Dicke model of 20 + 20 qubits with a direct dipole coupling

Qubits with Pauli matrices X, Y, Z form groups of N = 20 and 20, and Σₛ sums over group s. They couple to an untruncated mode through q = a + a† and yₛ = ΣₛXᵢ/√Nₛ. In units of a's quantum,
H = a†a + 0.25Σ₁Zᵢ + 2Σ₂Zᵢ + 0.5qy₁ + 0.5qy₂ − 0.25y₁y₂.
Enclose the ground energy E over all spin sectors, and ⟨q²⟩.

Bounds are rounded outwards (lower ones down, upper ones up), and product states' energies are rounded up. Gaps come from the printed numbers.

With |A|² = A†A, a†a = |a − a†|²/4 + q²/4 − 1/2, so the commuting coordinates x = (q, y₁, y₂) have the potential xᵀKx/4, with K = [1, 1, 1; 1, 0, −0.5; 1, −0.5, 0]. The qubits' splittings are Δ = 0.5, 4. If each group were an oscillator (Holstein–Primakoff), the squared frequencies would be the eigenvalues of diag(1, 0.5, 4)(K + diag(0, 0.5, 4)), so z³ − 17.25z² + 15.25z + 7.5 = 0 and z ≈ −0.350, 1.31, 16.3. A negative root means that ⟨X⟩ = 0 is unstable at large N, so there is no estimate. A product state with ⟨X⟩ = 0.954, 0.42, and each mode in its best Gaussian state, gives E ≤ −49.2427. Ritz's method on 7936 permutation-symmetric states about it gives E ≤ −49.2964, a gain of C ≈ 0.0537.

From below, subtract |A|²/4 for one operator A on each mode and each qubit, as if the ground state were a Gaussian in x.
For a: A = (a − a†) + 0.909q + 1.21y₁ + 0.222y₂. Its commutator leaves (0.909 − 1)/2 = −0.0455.
For a qubit of group 1: A = −icY + 1.289(X − y₁/√20) + (0.16q + 0.249y₁ − 0.027y₂)/√20. Its own X has the weight 1.289 + (0.249 − 1.289)/20 = 1.237, so c = 0.5/1.237 ≈ 0.404204 makes the commutator supply 0.25Z. In the sum over the group, Σ(X − y/√N)² = N − y² and its cross terms cancel, so the group costs 20(c² + 1.289²)/4 ≤ 9.1246.
For a qubit of group 2: A = −icY + 2.1(X − y₂/√20) + (0.384q − 0.365y₁ + 2.087y₂)/√20. Its own X has the weight 2.1 + (2.087 − 2.1)/20 = 2.09935, so c = 4/2.09935 ≈ 1.905352, and the cost is 20(c² + 2.1²)/4 ≤ 40.2019.
Let W's rows be the linear forms in x that end each A. What is left of K is
K + diag(0, 1.289², 2.1²) − WᵀW = [0.000663, 0.00043, 0.001114; 0.00043, 0.002195, −0.000142; 0.001114, −0.000142, 0.004418].
That is positive semidefinite, with the nonzero pivots 6.6e-4, 0.0019, 0.0022, so E ≥ −0.0455 − 9.1246 − 40.2019 = −49.372.

With more digits, and with parts of W left out:
restriction | lower bound | gap/C | time
no x in the mode's A (adiabatic) | −49.745 | 8.4 | 10 ms
W diagonal | −51.486 | 41 | 20 ms
no q in the qubits' A | −49.543 | 4.6 | 10 ms
no y in the mode's A | −49.738 | 8.2 | 20 ms
no restriction | −49.3634 | 1.2 | 10 ms

Re-optimized squares give H + 0.01q² ≥ −48.9979 and H − 0.01q² ≥ −49.7696. Subtracting E ≤ −49.2964 and dividing shows 29.85 ≤ ⟨q²⟩ ≤ 47.32 in the ground state, where a's vacuum has 1.

With one thing changed, and C taken afresh in each row:
change | product state's ⟨X⟩ | its energy | oscillator estimate | E | gap/C
mode–qubit couplings × 0.25 | 0, 0 | −45.000000 | −45.032957 | [−45.032800, −45.032770] | 9.2e-4
× 0.5 | 0, 0 | −45.0000 | −45.1143 | [−45.1104, −45.1090] | 0.013
× 0.75 | 0.823, 0.245 | −45.837 | unstable | [−45.991, −45.908] | 1.2
× 1.5 | 0.993, 0.74 | −64.955 | unstable | [−65.065, −64.996] | 1.7
× 2 | 0.998, 0.896 | −94.293 | unstable | [−94.395, −94.314] | 3.9
each N × 4 | 0.954, 0.42 | −196.971 | unstable | [−197.089, −197.024] | 1.2
each N × 20 | 0.954, 0.42 | −984.855 | unstable | [−984.973, −984.908] | 1.2